Ising model on the Shastry–Sutherland lattice, with J₁, J₂, J₃, J₅, J₆ and h

The infinite Shastry–Sutherland lattice has sites (1,−2), (−2,−1), (2,1), (−1,2), repeated with periods (6,0) and (0,6), with metric R² = x² + y². Each site has a spin σ = ±1, and H = Σ J σᵢσⱼ − Σ h σᵢ, counting each pair once, with couplings labelled by symmetry class.

class | R² | example | pairs per site
1 | 8 | (4,−1) to (2,1) | 1/2
2 | 10 | (2,1) to (−1,2) | 2
3 | 20 | (−2,−1) to (2,1) | 1
5 | 34 | (1,−2) to (−4,1) | 2
6 | 36 | (−4,1) to (2,1) | 2

Bound the ground-state energy per site, E₀, for (J₁, J₂, J₃, J₅, J₆, h) = (6, −2, 2, −1, 1, 1), (4, 1, 1, −1, 1, 10), (6, 3, 4, 2, 2, 40) and (3, −1, 1, 1, 1, 7).

With spatial averages M = ⟨σ⟩ and C = ⟨σᵢσⱼ⟩, the energy per site is E = (1/2)J₁C₁ + 2J₂C₂ + J₃C₃ + 2J₅C₅ + 2J₆C₆ − hM. An inequality that holds in every state of a small cluster can be averaged over all the cluster's symmetry images. That makes it a linear constraint on these moments in any configuration, periodic or not. Below, a, b, c, … are the values on a cluster's sites, in order, and brackets give the classes of their pairs. Each step adds a constraint that the last optimum violates, and minimizes E again. The steps were picked from a wider search, with the final certificate known.

For (6, −2, 2, −1, 1, 1), E = −M + 3C₁ − 4C₂ + 2C₃ − 2C₅ + 2C₆. Term by term, E ≥ −14 at the moments (M, C₁, C₂, C₃, C₅, C₆) = (1, −1, 1, −1, 1, −1).
On the pair a (−4,1), b (2,1) [in class 6], L₁ = ⟨(1−a)(1−b)⟩ = 1 − 2M + C₆ ≥ 0. It was −2 at the last optimum; now linear programming gives E ≥ −13 at (0, −1, 1, −1, 1, −1).
On the right triangle a (1,−2), b (2,1), c (−1,2) [ab, bc in class 2; ac in 3], ⟨(a−b+c)²⟩ = 3 − 4C₂ + 2C₃ ≥ 1, as the sum is odd, so L₂ = 1 − 2C₂ + C₃ ≥ 0. It was −2; now E ≥ −9 at (0, −1, 1, 1, 1, −1).
On (4,−1), (−1,2), (1,4) [bc in 1; ab, ac in 5], (b+c−a)² ≥ 1 gives L₃ = 1 + C₁ − 2C₅ ≥ 0. It was −2; now E ≥ −7 at (0, −1, 1, 1, 0, −1).
On (1,−2), (2,1), (1,4) [ab, bc in 2; ac in 6], (a−b+c)² ≥ 1 gives L₄ = 1 − 2C₂ + C₆ ≥ 0. It was −2, but (0, −1, 0, −1, 0, −1) still reaches −7.
On (1,−2), (−1,2), (1,4) [bc in 1; ab in 3; ac in 6], (a+b+c)² ≥ 1 gives L₅ = 1 + C₁ + C₃ + C₆ ≥ 0. It was −2; now E ≥ −11/2 at (1/2, −1, 1/2, 0, 0, 0).
On (4,−1), (2,1) [in class 1], L₆ = ⟨(1−a)(1−b)⟩ = 1 − 2M + C₁ ≥ 0. It was −1; now E ≥ −5 at (0, −1, 1/2, 0, 0, 0).
On (2,1), (−1,2), (1,4) [bc in 1; ab, ac in 2], (b+c−a)² ≥ 1 gives L₇ = 1 + C₁ − 2C₂ ≥ 0. It was −1; now E ≥ −14/3 at (1/3, −1/3, 1/3, −1/3, 1/3, −1/3).
On a (1,−2), b (4,−1), c (2,1), d (−1,2), e (1,4) [bc, de in 1; ab, ac, cd, ce in 2; ad in 3; bd, be in 5; ae in 6], ⟨(a−b−c+d+e)²⟩ = 5 + 4C₁ − 8C₂ + 2C₃ − 4C₅ + 2C₆ ≥ 1, so L₈ = 2 + 2C₁ − 4C₂ + C₃ − 2C₅ + C₆ ≥ 0. It was −4/3; now E ≥ −7/2 at (1/2, 0, 0, −1, 1/2, 0).
On (−2,−1), (2,1) [in class 3], L₉ = ⟨(1−a)(1−b)⟩ = 1 − 2M + C₃ ≥ 0. It was −1; now E ≥ −10/3 at (1/3, −1/3, 1/3, −1/3, −1/3, −1/3).
The certificate is E + 10/3 = (1/6)L₁ + (5/6)L₅ + (1/6)L₆ + L₈ + (1/6)L₉, in which no term is negative. From above, a search of periodic cells suggests σ = −1 only at (4,−7), (−4,−5), (−7,−4), (1,−2), (10,−1), (2,1), (5,2), (−5,4), (−2,5), (8,7), (−1,8), (7,10), with periods (18,0), (0,18) (36-site cell). Per cell 12 of 18, 32 of 72, 24 of 36, 32 of 72 and 48 of 72 pairs are antiparallel, and the moments are (1/3, −1/3, 1/9, −1/3, 1/9, −1/3), so E₀ = −10/3.
Relative to the ordering energy (a uniformly random configuration’s energy minus this one’s), 10/3, the gap went 320%, 290%, 170%, 110%, 110%, 65%, 50%, 40%, 5.0%, 0, and dropping one constraint reopens it to 5.0% (L₁), 50% (L₅), 5.0% (L₆), 40% (L₈) or 5.0% (L₉). The simpler choice of σ = −1 only where y ≡ 2 mod 3 (4-site cell) has moments (0, −1, 0, −1, 0, 1), so the certificate's nonzero term is L₁ = 2, and it lies (1/6)·2 = 1/3 above the lower bound.

For (4, 1, 1, −1, 1, 10), E = −10M + 2C₁ + 2C₂ + C₃ − 2C₅ + 2C₆. With L₁ to L₉, E ≥ −9 at (1, 1, −1, 1, 1, 1).
On (2,1), (−1,2) [in class 2], L₁₀ = ⟨(1−a)(1−b)⟩ = 1 − 2M + C₂ ≥ 0. It was −2; now E ≥ −19/3 at (1/3, −1/3, −1/3, −1/3, 1/3, −1/3).
On the square a (1,−2), b (−2,−1), c (2,1), d (−1,2) [ab, ac, bd, cd in 2; ad, bc in 3], ⟨(a+b+c+d−1)²⟩ = 5 − 8M + 8C₂ + 4C₃ ≥ 1, so L₁₁ = 1 − 2M + 2C₂ + C₃ ≥ 0. It was −2/3; now E ≥ −6 at (1/2, 0, 0, 0, 1/2, 0).
On a (1,−2), b (−2,−1), c (2,1), d (−1,2), e (1,4) [de in 1; ab, ac, bd, cd, ce in 2; ad, bc in 3; be in 5; ae in 6], ⟨(a+b+c+d+e−2)²⟩ = 9 − 20M + 2C₁ + 10C₂ + 4C₃ + 2C₅ + 2C₆ ≥ 1, so L₁₂ = 4 − 10M + C₁ + 5C₂ + 2C₃ + C₅ + C₆ ≥ 0. It was −1/2; now E ≥ −53/9 at (5/9, 1/9, 1/9, 1/9, 5/9, 1/9).
The certificate is E + 53/9 = (16/9)L₁ + (10/9)L₃ + (2/3)L₆ + (5/9)L₉ + (8/9)L₁₀ + (2/9)L₁₂. Take σ = −1 only at (4,−7), (−1,−4), (7,−2), (2,1), (−7,2), (−2,5), (8,7), (−5,10), with periods (18,0), (0,18) (36-site cell). Per cell 8 of 18, 32 of 72, 16 of 36, 16 of 72 and 32 of 72 pairs are antiparallel, which matches the optimum, so E₀ = −53/9.
Relative to the ordering energy, 53/9, the gap went 53%, 7.5%, 1.9%, 0, and dropping one constraint reopens it to 23% (L₁), 19% (L₃), 7.5% (L₆), 5.8% (L₉), 12% (L₁₀) or 1.9% (L₁₂). For general couplings the multipliers are (14J₆ + h − J₁ − 4J₂ − 2J₃ − 2J₅)/9 on L₁, (J₁ + 4J₂ + 2J₃ − 16J₅ + 4J₆ − h)/18 on L₃, (2J₁ − 4J₂ − 2J₃ + 4J₅ − 4J₆ + h)/6 on L₆, (5J₃ + 2h − 2J₁ − 8J₂ − 4J₅ − 8J₆)/9 on L₉, (5h − 5J₁ − 2J₂ − 10J₃ − 10J₅ − 20J₆)/9 on L₁₀ and (J₁ + 4J₂ + 2J₃ + 2J₅ + 4J₆ − h)/9 on L₁₂. Varying h alone, the proof holds for 42/5 ≤ h ≤ 12. Above 12 the structure is beaten by σ = +1 everywhere, with moments (1, 1, 1, 1, 1, 1).

For (6, 3, 4, 2, 2, 40), E = −40M + 3C₁ + 6C₂ + 4C₃ + 4C₅ + 4C₆. With L₁ to L₁₂, E ≥ −27 at (1, 1, 1, 1, −1, 1).
On (1,−2), (−4,1) [in class 5], L₁₃ = ⟨(1−a)(1−b)⟩ = 1 − 2M + C₅ ≥ 0. It was −2; now E ≥ −99/5 at (3/5, 1/5, 1/5, 1/5, 1/5, 1/5).
On a (1,−2), b (−2,−1), c (−4,1), d (2,1), e (−1,2), f (1,4) [bc, ef in 1; ab, ad, be, ce, de, df in 2; ae, bd in 3; ac, bf, cf in 5; af, cd in 6], ⟨(a+b+c+d+e+f−3)²⟩ = 15 − 36M + 4C₁ + 12C₂ + 4C₃ + 6C₅ + 4C₆ ≥ 1, so L₁₄ = 7 − 18M + 2C₁ + 6C₂ + 2C₃ + 3C₅ + 2C₆ ≥ 0. It was −4/5; now E ≥ −59/3 at (2/3, 1/3, 1/3, 1/3, 1/3, 1/3).
The certificate is E + 59/3 = (11/3)L₁ + (8/3)L₆ + (11/3)L₉ + 5L₁₀ + (7/2)L₁₃ + (1/6)L₁₄. Take σ = −1 only where x − y ≡ 1, 2 mod 9 (12-site cell). Per cell 2 of 6, 8 of 24, 4 of 12, 8 of 24 and 8 of 24 pairs are antiparallel, which matches the optimum, so E₀ = −59/3.
Relative to the ordering energy, 59/3, the gap went 37%, 0.68%, 0, and dropping one constraint reopens it to 9.3% (L₁), 6.8% (L₆), 9.3% (L₉), 17% (L₁₀), 24% (L₁₃) or 0.68% (L₁₄). As C₅ = 1/3 − (1/3)L₁ − (1/3)L₆ − (1/3)L₉ − L₁₀ + (1/2)L₁₃ + (1/6)L₁₄, any configuration within ε of E₀ has 1/3 − (1/5)ε ≤ C₅ ≤ 1/3 + ε.

For (3, −1, 1, 1, 1, 7), E = −7M + (3/2)C₁ − 2C₂ + C₃ + 2C₅ + 2C₆. With L₁ to L₁₄, E ≥ −31/6 at (1/3, −1/3, 1/3, −1/3, −1/3, −1/3).
On a (1,−2), b (2,1), c (−1,2), d (1,4) [cd in 1; ab, bc, bd in 2; ac in 3; ad in 6], ⟨(a−b+c+d−1)²⟩ = 5 − 4M + 2C₁ − 6C₂ + 2C₃ + 2C₆ ≥ 1, so L₁₅ = 2 − 2M + C₁ − 3C₂ + C₃ + C₆ ≥ 0. It was −2/3; now E ≥ −49/10 at (1/5, −3/5, 1/5, 1/5, −3/5, −3/5).
On (−1,−4), (2,1), (1,4) [bc in 2; ab in 5; ac in a further class 8, with R² = 68], (a+b−c)² ≥ 1 gives 1 − C₂ + C₅ − C₈ ≥ 0. On a (−2,−1), b (4,−1), c (−4,1), d (2,1), e (1,4) [ac, bd in 1; de in 2; ad in 3; ae, be, ce in 5; ab, cd in 6; bc in 8], ⟨(a+b+c+d+e−2)²⟩ = 9 − 20M + 4C₁ + 2C₂ + 2C₃ + 6C₅ + 4C₆ + 2C₈ ≥ 1, so 4 − 10M + 2C₁ + C₂ + C₃ + 3C₅ + 2C₆ + C₈ ≥ 0. Adding these two cancels C₈ and leaves L₁₆ = 5 − 10M + 2C₁ + C₃ + 4C₅ + 2C₆ ≥ 0. It was −8/5; now E ≥ −59/14 at (3/7, −1/7, 3/7, 3/7, −1/7, −1/7).
On a (5,−4), b (1,−2), c (7,−2), d (−2,−1), e (4,−1), f (−4,1), g (2,1), k (−1,2), l (5,2), m (1,4), o (4,5), p (2,7), add these lines, whose means follow the arrows:
  −(a + c + e) − 2(b + f + k + l + m + p) − 3(d + g + o) → −24M
  ac + df + eg + op → 4C₁
  −(ae + be + ce + el + fk + mp) → −6C₂
  dg + go → 2C₃
  bf + dm + fm + ko + kp + lp → 6C₅
  al + bc + bm + de + eo + fg + gp + kl → 8C₆
  do − fp → 0, in a further class 9, with R² = 72
Over 2¹² states the least sum is −14, so L₁₇ = 7 − 12M + 2C₁ − 3C₂ + C₃ + 3C₅ + 4C₆ ≥ 0. It was −2/7; now E ≥ −25/6 at (1/2, 0, 1/3, 0, 0, 0).
The certificate is E + 25/6 = (1/6)L₁ + (1/6)L₁₃ + (1/2)L₁₅ + (1/3)L₁₆ + (1/6)L₁₇. Take σ = −1 only where x − y ≡ 0, 4, 5 mod 9 (12-site cell). Per cell 2 of 6, 8 of 24, 8 of 12, 16 of 24 and 16 of 24 pairs are antiparallel, and the moments are (1/3, 1/3, 1/3, −1/3, −1/3, −1/3), so E₀ = −25/6.
Relative to the ordering energy, 25/6, the gap went 24%, 18%, 1.1%, 0, and dropping one constraint reopens it to 1.1% (L₁₃), 4.0% (L₁₅), 8.0% (L₁₆) or 1.1% (L₁₇). Dropping just L₁ costs nothing. In this structure (1,10) and its periodic copies can each change at no cost, and no two share a term, so the residual entropy is at least (1/12) ln 2 per site.

The searches whose results were kept took 1 s.